Counting the levels of the Cornell potential for bottom–charm mesons

In the continuum in three dimensions, H = −0.4∇² + V(r), in GeV and GeV⁻¹, for a reduced mass of 1.25, with V(r) = −0.6/r + 0.15r. For E = 1.3, 1 and 0.7, limit the number N(ℓ) of levels below E with angular momentum ℓ, and the total Σ(2ℓ + 1)N(ℓ).

Limits and their constants are rounded outwards to the digits shown (lower ones down, upper ones up), before being turned into whole counts; bounds on q may have an extra margin. The tables' limits and the percentages come from the printed numbers.

In t = ln r, N(ℓ) counts the levels of −d²/dt² − q below −λ², where λ = ℓ + ½ and q = r²(E − V)/0.4. At E = 1.3, q = 0.125r(12 + 26r − 3r²), which peaks at r ≈ 6.0 and vanishes at 9.11. As q ≤ 45.01 ≤ 7.5², only ℓ ≤ 6 can count (Hardy). Each nodal interval needs its own share of ∫q₊^p dt, where q₊ = max(q, 0) (Bargmann for p = 1, otherwise Glaser–Martin–Grosse–Thirring):
∫q₊ dt ≈ 54.020, times 1/2, gives N ≤ 27.01/λ
∫q₊² dt ≈ 1609.5, times 3/16, gives N ≤ 301.8/λ³
∫q₊⁴ dt ≈ 2235800, times 945/8192, gives N ≤ 258000/λ⁷
∫√q₊ dt ≈ 13.183, times 2/π, gives N ≤ 8.40, as V is monotonic (Calogero–Cohn)
Solvable wells in t, with y ∝ r^b, give both limits. Morse's c + A(2y − y²) has ⌈(√A − √(λ² − c))/|b| − ½⌉ levels. A negative count means none. Interval arithmetic proves:
(a) Aimed at ℓ = 0, y = (r/6)² allows q ≥ −0.01 + 45(2y − y²), so N ≥ ⌈2.854 − √(λ² + 0.01)/2⌉.
(b) Aimed at ℓ = 0, y = (r/6)^(3/2) allows q ≤ 0.02 + 45(2y − y²), so N ≤ ⌈3.973 − 2√(λ² − 0.02)/3⌉.
The table has the three integral limits that depend on λ, which are to be rounded down, and the lettered ones, which are to be rounded up. Then come the range that all the limits prove, Calogero and Cohn's included, and the true N from a validated node count.
ℓ | p=1 | p=2 | p=4 | (a) | (b) | proved | N
0 | 54.1 | 2420 | 33100000 | 2.59 | 3.66 | 3–4 | 4
1 | 18.1 | 89.5 | 15200 | 2.10 | 2.98 | 3 | 3
2 | 10.9 | 19.4 | 423 | 1.60 | 2.31 | 2–3 | 3
3 | 7.72 | 7.04 | 40.1 | 1.10 | 1.65 | 2 | 2
4 | 6.01 | 3.32 | 6.91 | 0.60 | 0.98 | 1 | 1
5 | 4.92 | 1.82 | 1.70 | 0.10 | 0.31 | 1 | 1
6 | 4.16 | 1.10 | 0.53 | −0.40 | −0.35 | 0 | 0
The total, 62, is bracketed by 3 + 9 + 10 + 14 + 9 + 11 = 56 and 4 + 9 + 15 + 14 + 9 + 11 = 62. For ℓ ≤ 6, Bargmann alone allows 357, and all the integrals 159. Numerically, as λ rises from ½, N drops at λ ≈ 0.89, 2.51, 4.19 and 5.87. These have Σλ ≈ 13.46 and Σλ³ ≈ 292.3, which are 50% and 97% of their Lieb–Thirring limits, 27.01 and 301.8.

At E = 1, q = 1.5r + 2.5r² − 0.375r³, which peaks at r ≈ 4.7 and vanishes at 7.22. As q ≤ 23.35 ≤ 5.5², only ℓ ≤ 4 can count. The integrals are about 28.945, 443.89, 165400 and 9.9247, so N ≤ 14.48/λ, 83.23/λ³, 19080/λ⁷ and 6.32.
(a) Aimed at ℓ = 3, y = (r/4.5)^(3/2) allows q ≥ −12.09 + 35(2y − y²), so N ≥ ⌈3.444 − 2√(λ² + 12.09)/3⌉.
(b) Aimed at ℓ = 0, y = (r/4.9)² allows q ≥ 23(2y − y²), so N ≥ ⌈1.897 − λ/2⌉.
(c) Aimed at ℓ = 0, y = (r/4.7)^(3/2) allows q ≤ 0.03 + 24(2y − y²), so N ≤ ⌈2.766 − 2√(λ² − 0.03)/3⌉.
ℓ | p=1 | p=2 | p=4 | (a) | (b) | (c) | proved | N
0 | 28.96 | 666 | 2450000 | 1.10 | 1.64 | 2.46 | 2–3 | 3
1 | 9.66 | 24.7 | 1120 | 0.91 | 1.14 | 1.78 | 2 | 2
2 | 5.80 | 5.33 | 31.3 | 0.58 | 0.64 | 1.11 | 1–2 | 1
3 | 4.14 | 1.95 | 2.97 | 0.15 | 0.14 | 0.44 | 1 | 1
4 | 3.22 | 0.92 | 0.52 | −0.35 | −0.36 | −0.23 | 0 | 0
The total, 21, is bracketed by 2 + 6 + 5 + 7 = 20 and 3 + 6 + 10 + 7 = 26.

At E = 0.7, q = 0.125r(12 + 14r − 3r²), which peaks at r ≈ 3.5 and vanishes at 5.41. As q ≤ 10.61 ≤ 3.5², only ℓ ≤ 2 can count. The integrals are about 13.93205, 96.056, 7353.8 and 7.1604, so N ≤ 6.967/λ, 18.02/λ³, 848.4/λ⁷ and 4.56.
(a) Aimed at ℓ = 0, y = (r/2.7)^(3/2) allows q ≥ −0.13 + 7.5(2y − y²), so N ≥ ⌈1.325 − 2√(λ² + 0.13)/3⌉.
(b) Aimed at ℓ = 0, y = (r/3.5)^(3/2) allows q ≤ 0.07 + 11(2y − y²), so N ≤ ⌈1.712 − 2√(λ² − 0.07)/3⌉.
ℓ | p=1 | p=2 | p=4 | (a) | (b) | proved | N
0 | 13.94 | 145 | 109000 | 0.91 | 1.43 | 1–2 | 2
1 | 4.65 | 5.34 | 49.7 | 0.29 | 0.73 | 1 | 1
2 | 2.79 | 1.16 | 1.40 | −0.36 | 0.06 | 0–1 | 0
The total, 5, is bracketed by 1 + 3 = 4 and 2 + 3 + 5 = 10.